Necessary and sufficient conditions for the well r²/(1 + r²)³ to bind

In the continuum in three dimensions, H = −∇² − g v(r) (ħ = 1, mass ½), with v(r) = r²/(1 + r²)³. For angular momenta ℓ = 0, 1, 2, 4, 6, 7 and 8, bound the coupling at which the first bound state appears.

Bounds and their coefficients are rounded outwards (lower bounds down, sufficient couplings up). The table of lower bounds and the errors come from the printed numbers.

With t = ln r and λ = ℓ + ½, a sector binds exactly when some w(t), which stands for √r times the radial function, has ∫(w′² + λ²w²) dt < g∫q w² dt, where q = r²v. Hölder's inequality and the sharp Sobolev inequality on the line then require g^p I(p) ≥ C(2λ)^(2p−1), with I(p) = ∫q^p dt and C = p^p Γ(p)²/((p − 1)^(p−1) Γ(2p)) (Glaser–Martin–Grosse–Thirring). p = 1 is Bargmann's condition.

I(1) = ∫ r³/(1 + r²)³ dr = 1/4 = 0.25, so g ≥ 8λ
I(5/4) = ∫ r⁴/(1 + r²)^(15/4) dr ≈ 0.136211, so g ≥ 12.705λ^(6/5)
I(3/2) = ∫ r⁵/(1 + r²)^(9/2) dr = 8/105 ≈ 0.0761905, so g ≥ 14.209λ^(4/3)
I(2) = ∫ r⁷/(1 + r²)⁶ dr = 1/40 = 0.025, so g ≥ 14.605λ^(3/2)
I(3) = ∫ r¹¹/(1 + r²)⁹ dr = 1/336 ≈ 0.00297619, so g ≥ 13.424λ^(5/3)
I(4) = ∫ r¹⁵/(1 + r²)¹² dr = 1/2640 ≈ 0.000378788, so g ≥ 12.299λ^(7/4)
I(6) = ∫ r²³/(1 + r²)¹⁸ dr = 1/148512 ≈ 6.73346×10⁻⁶, so g ≥ 10.857λ^(11/6)
p → ∞ is Hardy's bound. q peaks at r ≈ 1.41, where dq/dr = −2r³(r² − 2)/(1 + r²)⁴ vanishes, and q ≤ 4/27 gives g ≥ 27λ²/4.

The resulting lower bounds on g are:
ℓ | p = 1 | 5/4 | 3/2 | 2 | 3 | 4 | 6 | ∞
0 | 4.00 | 5.53 | 5.638 | 5.16 | 4.22 | 3.65 | 3.04 | 1.68
1 | 12.0 | 20.6 | 24.3 | 26.83 | 26.38 | 25.0 | 22.8 | 15.1
2 | 20.0 | 38.1 | 48.2 | 57.7 | 61.818 | 61.13 | 58.2 | 42.1
4 | 36.0 | 77.2 | 105 | 139 | 164.6 | 170.9 | 171.10 | 136
6 | 52.0 | 120 | 172 | 242 | 303 | 325 | 335.77 | 285
7 | 60.0 | 142 | 208 | 299 | 385 | 418 | 436.5 | 379
8 | 68.0 | 165 | 246 | 361 | 475 | 520 | 549.0 | 487

Martin's s-wave condition is g² ∫v dr ∫r²v dr ≥ 1. Here ∫v dr = π/16 ≈ 0.196350 and ∫r²v dr = 3π/16 ≈ 0.589049, so g ≥ 2.94.

Any trial w gives a sufficient coupling, the left side's integral over the right's. Calogero's has a kink at r = R, and the Sobolev optimizers are smooth.
ℓ = 0: √min(r/R, R/r) with R = 1.5 gives 1/0.15403, or 6.50. √sech(ln(r/1.5)) gives (3π/8)/0.207345, or 5.682.
ℓ = 1: min(r/R, R/r)^(3/2) with R = 1.4 gives 3/0.081974, or 36.6. sech(3 ln(r/1.5)/2) gives 4/0.147145, or 27.19.
ℓ = 2: min(r/R, R/r)^(5/2) with R = 1.4 gives 5/0.054417, or 91.9. sech²(5 ln(r/1.5)/4) gives 8/0.129145, or 61.946.
ℓ = 4: min(r/R, R/r)^(9/2) with R = 1.4 gives 9/0.031934, or 282. sech³(3 ln(r/1.4)/2) gives (576/35)/0.0951663, or 172.94.
ℓ = 6: min(r/R, R/r)^(13/2) with R = 1.4 gives 13/0.022446, or 580. sech⁵(13 ln(r/1.4)/10) gives (6656/231)/0.0855883, or 336.66.
ℓ = 7: min(r/R, R/r)^(15/2) with R = 1.4 gives 15/0.019524, or 769. sech⁸(15 ln(r/1.4)/16) gives (98304/2431)/0.0919112, or 440.0.
ℓ = 8: min(r/R, R/r)^(17/2) with R = 1.4 gives 17/0.017270, or 985. sech⁸(17 ln(r/1.4)/16) gives (32768/715)/0.0825884, or 554.92.

A validated node count gives the true thresholds, and relative errors are measured from the middle of its interval. The table has them for the better upper bound and for the best finite p above. Its last columns share out the latter's loss, unless that is negligible, between the two inequalities, in the true state (uncertified).
ℓ | between | upper bound's error | p | its error | Hölder's share | Sobolev's
0 | 5.6681 and 5.6682 | 0.24% | 3/2 | 0.53% | 73% | 27%
1 | 27.053 and 27.054 | 0.50% | 2 | 0.83% | 63% | 37%
2 | 61.8918 and 61.8919 | 0.087% | 3 | 0.12% | 70% | 30%
4 | 172.022 and 172.023 | 0.53% | 6 | 0.54% | 55% | 45%
6 | 336.130 and 336.131 | 0.16% | 6 | 0.11% | 58% | 42%
7 | 438.43 and 438.44 | 0.36% | 6 | 0.44% | 54% | 46%
8 | 554.230 and 554.231 | 0.12% | 6 | 0.94% | 54% | 46%